Combining N-representability conditions on a budget: 11 electrons in 8 orbitals of the radical [NH]N=O with its N1–N2 bond stretched to 2.60 Å

The radical HN₂O (SMILES [NH]N=O, with its heavy atoms numbered from the left), with its N1–N2 bond stretched from 1.22 to 2.60 Å. It lies in the xy plane. Bond lengths in Å: N2–O 1.19. We keep 11 electrons in 8 atom-centred combinations of ROHF/6-31G* orbitals of the doublet, and freeze the other 12. They are 1 = sp(N2), 2 = sp(N1), 3 = p(N2), 4 = p(O), 5 = pz(N2), 6 = pz(O), 7 = pz(N1), 8 = p(N1).

H = Σ h_pq E_pq + ½ Σ (pq|rs)(E_pq E_rs − δ_qr E_ps), where E_pq = a_p†a_q + b_p†b_q, and a and b annihilate up and down electrons. Our bounds are for this finite model, defined by these rounded integrals, with h_pq = h_qp, (pq|rs) = (qp|rs) = (rs|pq) and all others zero. Repulsion integrals under 2 were replaced by their mean field. All energies are in millihartree.
h11 = −4648, h22 = −4028, h33 = −4403, h44 = −4143, h55 = −4407, h66 = −4149, h77 = −3526, h88 = −3660, h12 = 2, h13 = −100, h14 = 9, h18 = 8, h23 = 2, h24 = −1, h28 = 161, h34 = −154, h38 = 9, h48 = 3, h56 = −114, h57 = 9, h67 = 3
(11|11) = 770, (11|22) = 230, (11|33) = 673, (11|44) = 328, (11|55) = 675, (11|66) = 331, (11|77) = 216, (11|88) = 230, (22|22) = 756, (22|33) = 217, (22|44) = 158, (22|55) = 208, (22|66) = 156, (22|77) = 633, (22|88) = 666, (33|33) = 731, (33|44) = 384, (33|55) = 663, (33|66) = 380, (33|77) = 201, (33|88) = 212, (44|44) = 813, (44|55) = 383, (44|66) = 733, (44|77) = 147, (44|88) = 151, (55|55) = 747, (55|66) = 395, (55|77) = 195, (55|88) = 205, (66|66) = 816, (66|77) = 146, (66|88) = 150, (77|77) = 668, (77|88) = 627, (88|88) = 732
(13|13) = 116, (14|14) = 2, (15|15) = 114, (16|16) = 2, (27|27) = 106, (28|28) = 114, (34|34) = 5, (35|35) = 38, (46|46) = 41, (56|56) = 7, (78|78) = 35
(11|12) = −5, (11|13) = 2, (11|18) = 3, (11|23) = −6, (11|28) = −32, (11|34) = −11, (11|56) = −19, (11|57) = −3, (22|12) = −3, (22|13) = 27, (22|14) = −3, (22|18) = 9, (22|24) = 3, (22|34) = −2, (22|38) = 3, (22|48) = −3, (33|12) = −4, (33|13) = 2, (33|23) = −8, (33|28) = −28, (33|38) = 4, (33|56) = −8, (33|57) = −4, (44|23) = −3, (44|24) = −2, (44|28) = −13, (44|56) = −10, (44|57) = −2, (55|12) = −5, (55|13) = 2, (55|18) = 2, (55|23) = −7, (55|28) = −25, (55|38) = 3, (55|56) = −9, (55|57) = −5, (66|12) = −2, (66|23) = −3, (66|24) = −2, (66|28) = −13, (66|56) = −11, (66|57) = −2, (77|12) = −3, (77|13) = 21, (77|14) = −2, (77|18) = 9, (77|24) = 3, (77|28) = −2, (77|34) = −2, (77|38) = 4, (77|48) = −3, (77|57) = −2, (88|12) = −2, (88|13) = 24, (88|14) = −2, (88|18) = 11, (88|24) = 3, (88|28) = −3, (88|34) = −2, (88|38) = 5, (88|48) = −3, (88|56) = −2
(12|28) = 2, (13|14) = −9, (13|28) = −6, (13|38) = −2, (15|16) = −10, (15|25) = −2, (15|27) = 5, (15|78) = −2, (18|28) = 2, (28|38) = 2, (34|56) = 4, (35|46) = 4

What is the best lower bound on the energy E of the lowest doublet that we can find, if the conditions that we add to P, Q and G may cost 8000 in all? The variational 2-RDM (two-electron reduced density matrix) lower bound, or bootstrap, is a semidefinite program. Its unknowns are the one- and two-body moments (expectation values), and it minimizes ⟨H⟩ under conditions that the true state meets. The moments that it finds, the minimizer, need not be those of any state. They can be taken real, and averaged over spin rotations and the changes of orbitals' signs that leave H unchanged. For an open shell, averaging over rotations makes the program smaller but the bound weaker. We start with the sum rules ⟨N⟩ = 11, ⟨E_pq N⟩ = 11⟨E_pq⟩ and ⟨S²⟩ = ¾, and with ⟨O†O⟩ ≥ 0 for every O that removes two electrons (the P condition), adds two (Q) or moves one (G).

For orbital 1, say, α1 = a1†a1, β1 = b1†b1, α1′ = 1 − α1, n1 = E11, m1 = 2 − n1, q1 = n1 − 1, S1 is its spin, and z1 and s1 project on zero and single occupation. A configuration lists the number of electrons in each orbital. The upper bound comes from a trial state, here the lowest doublet eigenvector, at −26682.046. Its main configurations, with their weights rounded down, are 22121111 49.0%, 22120211 16.9%, 22210211 15.0%, 22211111 10.7%, 22122011 5.4%, 22212011 0.43%. Numbers are computed in floating point unless they are called proved. Proved bounds are rounded outwards. Unproved energies and gains can be off by 1 in their last digit, as we round them so that they add up. Working uses the printed numbers, an expectation value given without working uses the unrounded moments, and a 0 may be a small number rounded.

P, Q and G give −26696.121, which leaves a gap of 14.075. We show a few of the moments, rounded, in units of 10⁻³. We mostly pick ones that differ a lot from the trial state's, or that a test below depends on.
moment | meaning | trial state | minimizer
q3 | excess electrons in p(N2) | 268 | 52
q5 | excess electrons in pz(N2) | −259 | −33
q6 | excess electrons in pz(O) | 269 | 427
S3·S4 | spin correlation of p(N2) and p(O) | −3 | −191
S5·S7 | spin correlation of pz(N2) and pz(N1) | −24 | −204
E34 | an electron from p(O) to p(N2) | 415 | 581
E73E85 | electrons from p(N2) to pz(N1) and from pz(N2) to p(N1) | 1 | −130
Against the trial state, the minimizer changes the terms of H that move no electrons by −16.43. Among the others, it saves most on moving an electron from p(O) to p(N2) (−58.28).

Erdahl's T1 condition is ⟨O†O + OO†⟩ ≥ 0 for any sum O of products of three annihilators. The three-body terms cancel. T2 is like T1, but for products of a creator followed by two annihilators. The negative eigenvalues of the whole T1 matrix, over spin orbitals, add up to −568 in those units, with most weight on products of the orbitals 348 (10%), 788 (7%), 378 (6%) and 356 (6%). Those of T2 add up to −2051, led by 3†38 (4%), 8†78 (4%), 8†34 (4%) and 7†78 (3%).

To find the numbered tests, we scan thousands of simple inequalities at the minimizer, and pick a few that it breaks, favouring short ones with a large estimated gain.

(1) X = q5 + q6, the electrons in pz(N2) and pz(O) less 2, takes integer values, so X² ≥ X.
⟨X⟩ = ⟨q5 + q6⟩ = −33 + 427 = 394
⟨X²⟩ = ⟨2 − s5 − s6 + 2 q5q6⟩ = 2000 − 708 − 518 + 2(−218) = 338
⟨½X(X − 1)⟩ = ½(338) − ½(394) = −28, which is impossible. The trial state gives 4.8.

(2) This tests the amplitude for moving two electrons from p(N2) and pz(N2) to pz(N1) and p(N1) with the T2 operators u = E37a7, v = E47a7 and w = E85a7, writing (u,v) for ⟨u†v + vu†⟩.
(u,u) = ⟨½ − ½ s7 − ½ q3q7⟩ = 500 − ½(986) − ½(6) = 4
(v,v) = ⟨½ − ½ q7 − ½ s7 + ½ m4q7⟩ = 500 − ½(13) − ½(986) + ½(5) = 3
(w,w) = ⟨½ + ½ q5q7 − ½ q5q8 − ½ q7q8 − 2 S5·S8⟩ = 500 + ½(0) − ½(4) − ½(−8) − 2(−59) = 620
(u,v) = ⟨−½ E34q7⟩ = −½(−17) = 8.5
(u,w) = ⟨½ E73E85⟩ = ½(−130) = −65
(v,w) = ⟨½ E74E85⟩ = ½(125) = 62.5
For O = 7u − 7v + w, (O,O) = 49(4) + 49(3) + 620 − 98(8.5) + 14(−65) − 14(62.5) = −1655, which is impossible. The trial state gives 592.

(3) X = m4 − q3, or 3 less the electrons in p(N2) and p(O), takes integer values, so X² ≥ X.
⟨X⟩ = ⟨m4 − q3⟩ = 452 − 52 = 400
⟨X²⟩ = ⟨1 + m4 − s3 + 2 z4 − 2 q3m4⟩ = 1000 + 452 − 733 + 2(14) − 2(196) = 355
⟨½X(X − 1)⟩ = ½(355) − ½(400) = −22.5, which is impossible. The trial state gives 5.7.

(4) This tests the amplitude for moving an electron from p(O) to p(N2) with the T1 operators u = a3b3a4, v = a3a4b4 and w = a3b3a8.
(u,u) = ⟨α3β3α4 + α3′β3′α4′⟩ = ⟨½ + ½ q3 − ½ s3 − ½ q3m4⟩ = 500 + ½(52) − ½(733) − ½(196) = 61.5
(v,v) = ⟨α3α4β4 + α3′α4′β4′⟩ = ⟨½ + ½ q3 − ½ m4 + z4 − ½ q3m4⟩ = 500 + ½(52) − ½(452) + 14 − ½(196) = 216
(w,w) = ⟨α3β3α8 + α3′β3′α8′⟩ = ⟨½ − ½ s3 + ½ q3q8⟩ = 500 − ½(733) + ½(−10) = 128.5
(u,v) = ⟨−b3†b4α3 + b3†b4α4′⟩ = ⟨−½ E34n3 + ½ E34m4⟩ = −½(349) + ½(82) = −133.5
(u,w) = ⟨−a8†a4 + a8†a4α3 + a8†a4β3⟩ = ⟨½ E84q3⟩ = ½(39) = 19.5
(v,w) = ⟨−a8†b3†b4a4⟩ = ⟨−½ E34E84⟩ = −½(17) = −8.5
For O = 6u + 3v − w, (O,O) = 36(61.5) + 9(216) + 128.5 + 36(−133.5) − 12(19.5) − 6(−8.5) = −702.5, which is impossible. The trial state gives 822.

T2′ extends T2 by letting each of its two squares add its own single annihilators, on any of the same orbitals, to O. Braces limit O to some orbitals. Three sets in braces give the orbitals for each of O's three factors. Doublet or quartet limits O to that spin. We can ask that a few orbitals have a positive reduced density matrix, with only the electron numbers and spins that the other orbitals can complete. Its higher moments are new unknowns, shared with any other condition on those orbitals.
A condition's cost is its number of Lagrange multipliers: one for an equation or inequality, and r(r + 1)/2 for each spin block with r rows, which makes 6304 for P, Q and G. Its least eigenvalue is that of its matrix at the current minimizer, in the moments' units, with a row for each distinct product of operators. Its gain is the rise in the bound when we add it and solve again. A density matrix has a row for each allowed state. Higher moments are chosen to make the least eigenvalue as large as possible, even where kept conditions share them.
These are the candidates, each tried on its own. Some come from the tests. The others are of types drawn at random, with any orbitals picked from many choices for a large estimated gain, at this minimizer or at the one with another candidate added.
condition | cost | least eigenvalue | gain
(a) density matrix of {5,6} | 15 | −4.8 | 1.098
(b) (3) for every choice of orbitals | 28 | – | 1.192
(c) quartet T2 on {1,8}†{1,3,4,5,6,8}{2,3,4,5,6,7,8} | 1485 | −10 | 0.314
(d) doublet T1 on {3,6}{1,4,5,6}{1,2,3,4,5,8} | 1953 | −21 | 2.474
(e) T2 on {3,4,5,6} | 2380 | −17 | 2.730
(f) T2 on {3,4,7,8} | 2380 | −39 | 0.259
(g) T1 on {3,4,5,6,7,8} | 2695 | −26 | 3.094
(h) T2′ on {3,4,7,8}†{3,7,8}{4,5,7,8} | 4761 | −40 | 0.688

Do the gains add? We try some pairs.
conditions | cost | sum of their gains | gain together
(a) and (e) | 2395 | 3.828 | 3.614
(a) and (f) | 2395 | 1.357 | 1.430
(b) and (d) | 1981 | 3.666 | 2.544
(b) and (e) | 2408 | 3.922 | 3.733
(b) and (g) | 2723 | 4.286 | 3.381
(c) and (e) | 3865 | 3.044 | 3.010
(c) and (f) | 3865 | 0.573 | 0.552
(d) and (f) | 4333 | 2.733 | 2.783
(d) and (g) | 4648 | 5.568 | 3.255
(d) and (h) | 6714 | 3.162 | 3.210
(e) and (h) | 7141 | 3.418 | 3.474
(g) and (h) | 7456 | 3.782 | 3.445
Of these pairs, (d) and (g) overlap most, by 2.313. (a) and (f) help each other most, by 0.073.

These are all the combinations that fit the budget and leave no room for another candidate.
conditions | cost | sum of their gains | gain together
(a), (b), (c), (d) and (e) | 5861 | 7.808 | 4.728
(a), (b), (c), (d) and (f) | 5861 | 5.337 | 3.145
(a), (b), (c), (d) and (g) | 6176 | 8.172 | 3.715
(a), (b), (c), (e) and (f) | 6288 | 5.593 | 4.358
(a), (b), (c), (e) and (g) | 6603 | 8.428 | 5.501
(a), (b), (c), (f) and (g) | 6603 | 5.957 | 4.086
(a), (b), (c) and (h) | 6289 | 3.292 | 2.263
(a), (b), (d), (e) and (f) | 6756 | 7.753 | 4.826
(a), (b), (d), (e) and (g) | 7071 | 10.588 | 5.238
(a), (b), (d), (f) and (g) | 7071 | 8.117 | 3.727
(a), (b), (d) and (h) | 6757 | 5.452 | 3.276
(a), (b), (e), (f) and (g) | 7498 | 8.373 | 5.548
(a), (b), (e) and (h) | 7184 | 5.708 | 4.525
(a), (b), (f) and (h) | 7184 | 3.237 | 1.923
(a), (b), (g) and (h) | 7499 | 6.072 | 3.765
We keep (a), (b), (e), (f) and (g). Adding up the separate gains would have chosen (a), (b), (d), (e) and (g), and lost 0.310.

The gap is now 8.527. What is still wrong with the minimizer? The unit is now 10⁻⁴.
moment | meaning | trial state | minimizer
q3 | excess electrons in p(N2) | 2676 | 845
m2q3 | holes in sp(N1) times excess electrons in p(N2) | 16 | 34
S3·S4 | spin correlation of p(N2) and p(O) | −25 | −1621
S5·S7 | spin correlation of pz(N2) and pz(N1) | −244 | −1516
E34 | an electron from p(O) to p(N2) | 4145 | 5569
Against the trial state, the minimizer changes the terms of H that move no electrons by −4.14. Among the others, it saves most on moving an electron from p(O) to p(N2) (−49.86).

The negative eigenvalues of T1 add up to −582, led by 378 (12%), 588 (9%), 788 (8%) and 334 (6%). Those of T2 add up to −7203, led by 1†18 (4%), 3†38 (3%), 7†78 (3%) and 1†13 (2%).

(5) X = m2 + m4 − q3, or 5 less the electrons in sp(N1), p(N2) and p(O), takes integer values, so X² ≥ X.
⟨X⟩ = ⟨m2 + m4 − q3⟩ = 45 + 4190 − 845 = 3390
⟨X²⟩ = ⟨1 + m2 + m4 + 2 z2 − s3 + 2 z4 − 2 m2q3 + 2 m2m4 − 2 q3m4⟩ = 10000 + 45 + 4190 + 2(5) − 7157 + 2(178) − 2(34) + 2(14) − 2(2022) = 3360
⟨½X(X − 1)⟩ = ½(3360) − ½(3390) = −15, which is impossible. The trial state gives 44.

Leaving out each addition in turn would lose 0.000, 0.015, 1.836, 0.314 and 1.450. So the density matrix of {5,6} could now be dropped. For comparison, P, Q and G would leave 10.137 with all of T1 at a cost of 15792, or 3.989 with all of T2′ at a cost of 164856.

For the member of the multiplet with Sz = S, which S₊ annihilates, instead of the average over rotations, P, Q and G alone would cost 18200 and leave an energy gap of 12.516.

For the conditions that we kept, the Lagrange multipliers write H as a constant plus terms with nonnegative expectation values (a sum-of-squares certificate, too long to print). Rounding them and the trial state, checking in exact arithmetic and rounding the result outwards proves −26690.574 ≤ E ≤ −26682.046.
Evaluating the certificate in the trial state shows where the remaining gap is, rounded so as to add up: 2.312 in Q, 3.080 in G, 0.232 in the density matrix of {5,6}, 0.142 in (3) for every choice of orbitals, 1.577 in T2 on {3,4,5,6}, 0.217 in T2 on {3,4,7,8} and 0.967 in T1 on {3,4,5,6,7,8}. The other condition has under 0.001.